Quantum Max Cut on a graph with 14 vertices and 24 edges

On 14 qubits, hᵢⱼ = (1 − SWAPᵢⱼ)/2 projects on a singlet. Bound the top eigenvalue λ of Σ hᵢⱼ over the 24 edges 1–2, 1–7, 1–13, 2–3, 2–9, 3–4, 3–6, 4–5, 4–11, 4–12, 5–6, 5–14, 6–7, 6–8, 7–8, 8–9, 8–13, 9–10, 9–12, 10–11, 10–14, 11–12, 12–13, 13–14.

Bounds are rounded outwards (lower ones down, upper ones up). Percentages come from the printed bounds, and the share of λ that the matching achieves is rounded down.

Any state's score bounds λ from below. A maximum cut, {1,2,4,6,8,10,12,14} | {3,5,7,9,11,13}, misses 1–2, 4–12, 6–8, 10–14, and scores 20/2 as a product state. Singlets on the matching 1–7, 2–3, 4–5, 6–8, 9–10, 11–12, 13–14 leave 1/4 on the other edges, and score 7 + 17/4 = 11.25.

From above, a star of d edges has Σh ≤ (d+1)/2, so the positive parts of 2⟨h⟩ − 1 form a fractional matching. Its dual, yᵢ + yⱼ ≥ 1 with y = 1/2 on every vertex, gives λ ≤ (24 + 7)/2 = 15.5.

Squares of Hermitian operators are nonnegative, and expand by h² = h and {hᵢⱼ, hᵢₖ} = (hᵢⱼ + hᵢₖ − hⱼₖ)/2. Images are under (1 10)(2 14)(3 5)(4 6)(7 11)(8 12)(9 13).
  (2 − (h₁,₂ + h₁,₇ + h₁,₁₃))² = 4 − 2(h₁,₂ + h₁,₇ + h₁,₁₃) − 0.5(h₂,₇ + h₂,₁₃ + h₇,₁₃), weight 3, 2 images
  (5 − 3(h₁,₂ + h₁,₇) − h₁,₁₃)² = 25 − 15(h₁,₂ + h₁,₇) − 6h₁,₁₃ − 4.5h₂,₇ − 1.5(h₂,₁₃ + h₇,₁₃), weight 2, 2 images
  (2 − (h₂,₃ + h₃,₄ + h₃,₆))² = 4 − 2(h₂,₃ + h₃,₄ + h₃,₆) − 0.5(h₂,₄ + h₂,₆ + h₄,₆), weight 18, 2 images
  (9 − 2h₁,₁₃ − 4(h₈,₁₃ + h₁₂,₁₃ + h₁₃,₁₄))² = 81 − 20h₁,₁₃ − 36(h₈,₁₃ + h₁₂,₁₃ + h₁₃,₁₄) − 4(h₁,₈ + h₁,₁₂ + h₁,₁₄) − 8(h₈,₁₂ + h₈,₁₄ + h₁₂,₁₄), weight 1, 2 images
  (3 − 2(h₄,₁₁ + h₄,₁₂ + h₁₁,₁₂))² = 9 − 6(h₄,₁₁ + h₄,₁₂ + h₁₁,₁₂), weight 6, 2 images
The weighted sum is ≥ 0, with constant 2×3×4 + 2×2×25 + 2×18×4 + 2×81 + 2×6×9 = 538. Dropping non-edges, each coefficient of −h should reach 36:
  1–2, 10–14: 3×2 + 2×15 = 36
  1–7, 10–11: 3×2 + 2×15 = 36
  1–13, 9–10: 3×2 + 2×6 + 20 = 38
  2–3, 5–14: 18×2 = 36
  2–9, 13–14: 36
  3–4, 5–6: 18×2 = 36
  3–6, 4–5: 18×2 = 36
  4–11, 6–7: 6×6 = 36
  4–12, 6–8: 6×6 = 36
  7–8, 11–12: 6×6 = 36
  8–9, 12–13: 36
  8–13, 9–12: 36
So λ ≤ 538/36 < 14.9445.

Diagonalization certifies 13.2795 ≤ λ ≤ 13.2796. Measured from the lower end, the stars are 17% off and these squares 13%. At level k of a hierarchy, a semidefinite program finds the best sum of squares of degree-k polynomials in Paulis or swaps:
  Pauli level 1 (49 moments): λ ≤ 18.9471, 43% off
  swap level 1 (1582 moments, 1 s): λ ≤ 13.9659, 5.2% off
  Pauli level 2 (1582 moments, 2 s): λ ≤ 13.5832, 2.3% off

Uncertified ⟨h⟩ at swap level 1 (in brackets, the top eigenstate), for one edge of each symmetry class: 0.61 (0.62) on 1–2, 0.71 (0.67) on 1–7, 0.54 (0.57) on 1–13, 0.63 (0.44) on 2–3, 0.56 (0.52) on 2–9, 0.66 (0.74) on 3–4, 0.61 (0.64) on 3–6, 0.46 (0.36) on 4–11, 0.43 (0.30) on 4–12, 0.58 (0.66) on 7–8, 0.57 (0.42) on 8–9, 0.61 (0.69) on 8–13.

By the printed squares alone, the matching achieves 11.25/14.9445 ≥ 75.2% of λ.